A Schur complement for two bosons and an impurity on a triangle

The bonds ⟨ij⟩ are 1–2, 1–3, 2–3. Two bosons hop with amplitude −t and an impurity with −t′. Two bosons on one site have energy U, and each boson on the impurity's site adds V. Enclose the lowest eigenvalue E₀ for
  (a) t = 1; t′ = 1; U = 12; V = −2
  (b) t = 1; t′ = 1; U = −2; V = −2
  (c) t = 2; t′ = 3; U = −8; V = 3

Bounds, including intermediate ones, are rounded outwards (lower ones down, upper ones up). Percentages come from the rounded numbers as printed.

(a) Let ψ depend on the particles' sites, in the order named. No off-diagonal element is positive, so by Perron–Frobenius some ground state is nonnegative and has every symmetry. Up to the site permutations (1 2 3) and (1 2), and exchanging the bosons, the amplitudes (with their weights) are ψ₁ on [1,1,1] (3), ψ₂ on [1,1,2] (6), ψ₃ on [1,2,1] (12), ψ₄ on [1,2,3] (6). The weight w counts the configurations that share an amplitude. H is symmetric for the squared norm Σ wψ², and ⟨H⟩ = Σ wψ(Hψ)/Σ wψ². On the amplitudes, H acts as
  (Hψ)₁ = 8ψ₁ − 2ψ₂ − 4ψ₃
  (Hψ)₂ = −ψ₁ + 11ψ₂ − 2ψ₃ − 2ψ₄
  (Hψ)₃ = −ψ₁ − ψ₂ − 4ψ₃ − 2ψ₄
  (Hψ)₄ = −2ψ₂ − 4ψ₃

Single out ψ₃, which has the lowest diagonal entry. Call its index a, and write Hₐₖ for the coefficient of ψₖ in (Hψ)ₐ. The block Q of the other amplitudes has no positive off-diagonal element. So for any positive vector u, it exceeds the diagonal matrix of the ratios dₖ = (Qu)ₖ/uₖ by a sum of squares. Eliminating those amplitudes then proves H ≥ E, if E is below every dₖ and Σₖ HₐₖHₖₐ/(dₖ − E) ≤ Hₐₐ − E. With u = (1, …, 1) the ratios are 6, 8, −2, and E = −6.32 passes:
  4/(6 + 6.32) + 2/(8 + 6.32) + 8/(−2 + 6.32) ≤ 2.3162 ≤ −4 + 6.32 = 2.32.

With u = (4, 3, 9) the ratios are 13/2, 11/3, −2/3, and E = −6.03 passes:
  4/(13/2 + 6.03) + 2/(11/3 + 6.03) + 8/(−2/3 + 6.03) ≤ 2.0171 ≤ −4 + 6.03 = 2.03.

For an upper bound, ψ = (3, 2, 9, 7) has Hψ = (−16, −13, −55, −40) and ⟨H⟩ = (−144 − 156 − 5940 − 1680)/(27 + 24 + 972 + 294) = −2640/439 ≤ −6.0136. Second-order perturbation theory, Hₐₐ − Σₖ HₐₖHₖₐ/(Hₖₖ − Hₐₐ), gives −4 − 1/3 − 2/15 − 2 ≈ −6.467, provably too low.

Hence −6.03 ≤ E₀ ≤ −6.0136, a gap of 0.41% of the trial energy's depth below the best unsymmetrized configuration (at −2). Numerically (uncertified) E₀ ≈ −6.0178, so the lower bound has 74% of the slack.

(b) Now
  (Hψ)₁ = −6ψ₁ − 2ψ₂ − 4ψ₃
  (Hψ)₂ = −ψ₁ − 3ψ₂ − 2ψ₃ − 2ψ₄
  (Hψ)₃ = −ψ₁ − ψ₂ − 4ψ₃ − 2ψ₄
  (Hψ)₄ = −2ψ₂ − 4ψ₃

Single out ψ₁. With u = (1, …, 1) the ratios are −7, −7, −6, and E = −9 passes:
  2/(−7 + 9) + 4/(−7 + 9) ≤ 3.0000 ≤ −6 + 9 = 3.

With u = (4, 4, 3) the ratios are −13/2, −13/2, −8, and E = −8.72 passes:
  2/(−13/2 + 8.72) + 4/(−13/2 + 8.72) ≤ 2.7028 ≤ −6 + 8.72 = 2.72.

For an upper bound, ψ = (7, 3, 3, 2) has Hψ = (−60, −26, −26, −18) and ⟨H⟩ = (−1260 − 468 − 936 − 216)/(147 + 54 + 108 + 24) = −320/37 ≤ −8.6486. Second-order perturbation theory gives −6 − 2/3 − 2 ≈ −8.667, within the bounds.

Hence −8.72 ≤ E₀ ≤ −8.6486, a gap of 2.7% of the trial energy's depth below the best unsymmetrized configuration (at −6). Numerically E₀ ≈ −8.6507, so the lower bound has 97% of the slack.

(c) Now
  (Hψ)₁ = −2ψ₁ − 6ψ₂ − 8ψ₃
  (Hψ)₂ = −3ψ₁ − 11ψ₂ − 4ψ₃ − 4ψ₄
  (Hψ)₃ = −2ψ₁ − 2ψ₂ − 2ψ₃ − 5ψ₄
  (Hψ)₄ = −4ψ₂ − 10ψ₃

Single out ψ₂. With u = (1, …, 1) the ratios are −10, −9, −10, and E = −17.02 passes:
  18/(−10 + 17.02) + 8/(−9 + 17.02) + 16/(−10 + 17.02) ≤ 5.8409 ≤ −11 + 17.02 = 6.02.

With u = (8, 5, 6) the ratios are −7, −56/5, −25/3, and E = −16.43 passes:
  18/(−7 + 16.43) + 8/(−56/5 + 16.43) + 16/(−25/3 + 16.43) ≤ 5.4146 ≤ −11 + 16.43 = 5.43.

For an upper bound, ψ = (6, 10, 4, 5) has Hψ = (−104, −164, −65, −80) and ⟨H⟩ = (−1872 − 9840 − 3120 − 2400)/(108 + 600 + 192 + 150) = −2872/175 ≤ −16.4114. Second-order perturbation theory gives −11 − 2 − 8/9 − 16/11 ≈ −15.343, provably too high.

Hence −16.43 ≤ E₀ ≤ −16.4114, a gap of 0.22% of the trial energy's depth below the best unsymmetrized configuration (at −8). Numerically E₀ ≈ −16.4193, so the lower bound has 58% of the slack.